Weighted clusters for the SU(3) Heisenberg model on a 1/3-depleted triangular lattice, J = (0.4, 1, 0.2, 0.5)

SU(3) spins, each with three colours, sit on an infinite triangular lattice with 1/3 of its sites removed. Its 2D cell has four sites (A, B, C1, C2), and C2(−1,−1) is C2 shifted by (−1,−1) cells. Each cell's seven bonds form four symmetry classes:
class 1, J₁ = 0.4: A–C1, A–C2 (making three-site paths)
class 2, J₂ = 1: C1–C2(−1,−1) (making dimers)
class 3, J₃ = 0.2: A–B, A–B(1,0) (making chains)
class 4, J₄ = 0.5: B–C1, B–C2(−1,0) (making three-site paths)
H = Σ J Pᵢⱼ counts each bond once. Pᵢⱼ swaps two sites' colours. Bound the ground-state energy per site, e.

Bounds are rounded outwards (lower ones down, upper ones up). Unless stated otherwise, gaps and percentages come from the printed numbers.

Let p₁, p₂, p₃, p₄ be the means of ⟨P⟩ over each class. Then e = 0.2 p₁ + 0.25 p₂ + 0.1 p₃ + 0.25 p₄. The contents of Young diagrams with at most three rows show p₂ ≥ −1 on a bond, p₁ + p₂ + p₄ ≥ −2 on a three-arm star (C1, A, B, C2(−1,−1)), 2p₁ + 2p₃ ≥ −2 on a four-arm star (A, B, C1, C2, B(1,0)) and 2p₃ + 2p₄ ≥ −2 on a four-arm star (B, A, C1, A(−1,0), C2(−1,0)). Multiplying by 0.075, 0.175, 0.0125 and 0.0375 and summing gives e ≥ −0.5250.

Any state bounds e from above. These repeat a unit along the given cell vectors, perhaps with commuting or disjoint gates on top, so that interval arithmetic can evaluate them on the infinite lattice.
optimized unit | repeated by | e ≤
eight unentangled spins | (1,0) (0,2) | 10⁻⁶
one 10-site and one 6-site cluster | (2,0) (1,2) | −0.3394
one 10-site and one 6-site cluster joined by four 3-site gates | (2,0) (1,2) | −0.3533

For Anderson's cluster bound, spread one cell's total couplings, 0.8 for p₁, 1 for p₂, 0.4 for p₃ and 1 for p₄, over the matching terms in a cluster, to make an operator W. Averaged over its symmetry copies, ⟨W⟩ = 4e in the ground state, so e ≥ λ/4 for its lowest eigenvalue λ. The weights can be tuned, and other terms added with weights that cancel over equivalent places, since neither changes that average. These are five of 38 clusters tried with tuned weights, each the best trade-off of bound and simplicity in its size range, except IV, picked as a weaker contrast:
I, a triangle with three of its five neighbours: A, B, C1, C2(−1,−1), C2, C2(−1,0)
II, C1 with its three neighbours and four further sites: C1, B, A, C2(−1,−1), B(1,0), C2, A(−1,0), C2(−1,0)
III, B with its four neighbours and four further sites: B, A, A(−1,0), C1, C2(−1,0), C1(0,1), C2(−1,−1), C2, C1(−1,0)
IV, A with its four neighbours and four further sites: A, C1, C2, B, B(1,0), C1(1,0), C2(−1,0), C1(1,1), C2(−1,−1)
V, B with its four neighbours and six further sites: B, A, A(−1,0), C1, C2(−1,0), C1(0,1), C2(−1,−1), C2, C1(−1,0), A(0,1), A(−1,−1)

The table has certified lower bounds on e, with the number of free weights in brackets. The gap is from a row's best bound to the best trial state's energy, relative to 0.6200, that state's depth below the infinite-temperature energy 4/15.
cluster | sites | bonds by class | equal weights | tuned weights | added pair terms | added three-site terms | gap | seconds
I | 6 | 2+1+1+2 | −0.4866 | −0.4658 (2) | none free | none free | 18% | 0.2
II | 8 | 3+1+3+3 | −0.5901 | −0.4576 (6) | −0.4552 (8) | −0.4493 (16) | 15% | 1
III | 9 | 4+2+2+2 | −0.4637 | −0.4457 (1) | none free | none free | 15% | 0.7
IV | 9 | 2+2+2+4 | −0.4624 | −0.4484 (1) | none free | none free | 15% | 0.7
V | 11 | 6+2+2+2 | −0.4772 | −0.4412 (2) | −0.4397 (4) | not run | 14% | 7
On V, tuned weights close 29% of the gap from −0.4772 and added pair terms 1.2%.

Number the sites of V from 1 to 11. Each row's terms share its weight evenly.
for | terms | equal weight | mean in a ground state of that W | tuned weight
p₁ | 2–4, 3–5 | 4/15 | 0.078 | 0.53
p₁ | 2–8, 3–9 | 4/15 | −0.875 | 0.2
p₁ | 6–10, 7–11 | 4/15 | −0.801 | 0.07
p₂ | 4–7, 5–6 | 1 | −0.840 | 1
p₃ | 1–2, 1–3 | 0.4 | −0.246 | 0.4
p₄ | 1–4, 1–5 | 1 | −0.543 | 1
Equal weights let p₁ be −0.875 on 2–8 but 0.078 on the equivalent 2–4. Tuning gives these two terms the weights 0.10 and 0.27, and both means become −0.515 in a mixture of the tuned W's lowest states. For the Young diagrams [4,4,3], [5,3,3], [5,4,2], [6,3,2], [7,2,2], W's lowest levels are −1.7645, −1.7501, −1.7465, −1.7169, −1.6342, and no other sector goes below the least of them. With these rounded weights, interval Cholesky factorization proves W ≥ −1.7645, so e ≥ −0.4412.

That optimum still tells apart operators that the lattice makes equivalent. Added terms equalize the sets (a) and (b) in turn.
set | added terms | mean just before its turn | weight
(a) | P on 2–7, 3–6 | 0.236 | 0.1
(a) | P on 4–11, 5–10 | 0.155 | −0.1
(b) | P on 2–6, 3–7 | 0.115 | −0.01
(b) | P on 8–10, 9–11 | 0.414 | 0.01
The six earlier weights are now 0.42, 0.2, 0.18, 1, 0.4, 1. With this rounding, W ≥ −1.7590, so e ≥ −0.4398, a gain of 0.0014. With unrounded weights, the two steps bring 67% and 33% of the gain. The table's −0.4397 comes from a separate certificate, with the weights tuned to seven decimals.

The best lower bound is the table's entry for V with added pair terms, whose certificate isn't printed. So −0.4397 ≤ e ≤ −0.3533, which is 0.3533 to 0.4397 below the unentangled state's 0. Diagonalizing 8 sites with periods (1,1) (1,−1) gives an uncertified −0.4110.
uncertified mean | optimum of cluster V | best trial state | difference × coefficient in e
p₁ | −0.5098 | −0.3039 | 0.0412
p₂ | −0.7479 | −0.6751 | 0.0182
p₃ | −0.2463 | −0.1908 | 0.0056
p₄ | −0.5044 | −0.4187 | 0.0214
The last column adds up to 0.0864, which is cluster V's gap.

Retuning cluster III, without added terms, at other values of J₁ gives these bounds, beside its uncertified means:
J₁ | e ≥ | p₁ | p₂ | p₃ | p₄
−0.2 | −0.4569 | 0.76 | −0.88 | −0.31 | −0.52
0 | −0.3945 | 0.41 | −0.93 | −0.17 | −0.58
0.2 | −0.3955 | −0.46 | −0.81 | −0.22 | −0.50
0.6 | −0.5016 | −0.58 | −0.69 | −0.21 | −0.53
0.8 | −0.5617 | −0.62 | −0.64 | −0.19 | −0.54
1.2 | −0.6946 | −0.72 | −0.53 | −0.10 | −0.49
Used as a trial state at another J₁, the original ground state has energy e + (0.5 p₁)(J₁ − 0.4), which can't be below that row's bound. Since e ≤ −0.3533, J₁ = 1.2 gives p₁ ≥ (−0.6946 + 0.3533)/0.4 ≥ −0.854 and J₁ = 0 gives p₁ ≤ (−0.3945 + 0.3533)/(−0.2) ≤ 0.206.